Moments of a positive wave function for a sextic potential on the half-line

(a) A particle on the half-line x > 0, with ψ(0) = 0, has H = −d²/dx² + V with V = x⁶/4 − x⁴ − x² (ħ²/2m = 1). E₀ is its lowest energy. Enclose E₀ by the method of Handy and Bessis, with no trial state.
(b) As in (a), with V = x⁶/4 − 2x⁴ − x².

Bounds are rounded outwards (lower ones down, upper ones up). Gaps and percentages come from the rounded numbers as printed.

(a) Writing ψ = xf(x) makes f a radial function in 3 dimensions, with ∇²f = f″ + 2f′/x and weight x².

The lowest eigenfunction f is positive, so μₙ = (x²ⁿ e^(x²/2 − x⁴/8), f) are moments of a positive measure; set μ₀ = 1. Moving H onto the test function gives Eμₙ = (H(x²ⁿ e^(x²/2 − x⁴/8)), f), which fixes each next moment.

Eμ₀ = μ₁/2 − 3μ₀ gives μ₁ = 2E + 6. Now μ₁ ≥ 0, that is E ≥ −3.

Eμ₁ = −6μ₀ − 7μ₁ + 5μ₂/2 gives μ₂ = (4E² + 40E + 96)/5. By Cauchy–Schwarz, μ₀μ₂ − μ₁² ≥ 0, that is −4E² − 20E − 21 ≥ 0. Its real zeros are near −3.50 and −1.5000. It is negative for E ≥ −1.49, so E₀ < −1.49.

Eμ₂ = −20μ₁ − 11μ₂ + 9μ₃/2 gives μ₃ = (8E³ + 168E² + 1472E + 3312)/45. By Cauchy–Schwarz, μ₁μ₃ − μ₂² ≥ 0, that is −4E⁴ − 60E³ − 97E² + 510E + 1026 ≥ 0. Its real zeros are near −12.3, −3.42, −2.1190 and 2.87. It is negative on [−3, −2.12], so E₀ > −2.12.

So −2.12 ≤ E₀ ≤ −1.49, a gap of 18% of the zero-point energy (3.51). Numerically (uncertified) E₀ ≈ −1.756. On the same scale the lower bounds −3.00 and −2.12 miss it by 35% and 10%, and the upper by 7.6%.

(b) The lowest eigenfunction f is positive, so μₙ = (x²ⁿ e^(x² − x⁴/8), f) are moments of a positive measure; set μ₀ = 1. Moving H onto the test function gives Eμₙ = (H(x²ⁿ e^(x² − x⁴/8)), f), which fixes each next moment.

Eμ₀ = −6μ₀ − 5μ₁/2 gives μ₁ = (−2E − 12)/5. Now μ₁ ≥ 0, that is E ≤ −6.

Eμ₁ = −6μ₀ − 14μ₁ − μ₂/2 gives μ₂ = (4E² + 80E + 276)/5. By Cauchy–Schwarz, μ₀μ₂ − μ₁² ≥ 0, that is 4E² + 88E + 309 ≥ 0. Its real zeros are near −17.6144 and −4.39. It is negative on [−17.61, −6], so E₀ < −17.61.

Eμ₂ = −20μ₁ − 22μ₂ + 3μ₃/2 gives μ₃ = (8E³ + 336E² + 3992E + 11664)/15. By Cauchy–Schwarz, μ₁μ₃ − μ₂² ≥ 0, that is −4E⁴ − 168E³ − 2365E² − 12732E − 23031 ≥ 0. Its real zeros are near −17.89494, −14.7, −5.01 and −4.36. It is negative for E ≤ −17.895, so E₀ > −17.895.

Eμ₃ = −42μ₂ − 30μ₃ + 7μ₄/2 gives μ₄ = (16E⁴ + 1152E³ + 29152E² + 283008E + 769392)/105. By Cauchy–Schwarz, μ₂μ₄ − μ₃² ≥ 0, that is −4E⁶ − 312E⁵ − 9341E⁴ − 136536E³ − 1017616E² − 3638952E − 4926339 ≥ 0. Its real zeros are near −27.5, −17.6898, −14.7, −9.68, −4.36 and −4.08. It is negative on [−17.68, −17.61], so E₀ < −17.68.

So −17.895 ≤ E₀ ≤ −17.680, a gap of 3.3% of the zero-point energy (6.60). Numerically (uncertified) E₀ ≈ −17.8145. On the same scale the lower bound misses it by 1.2%, and the upper bounds −6.000, −17.610 and −17.680 by 179%, 3.1% and 2.0%.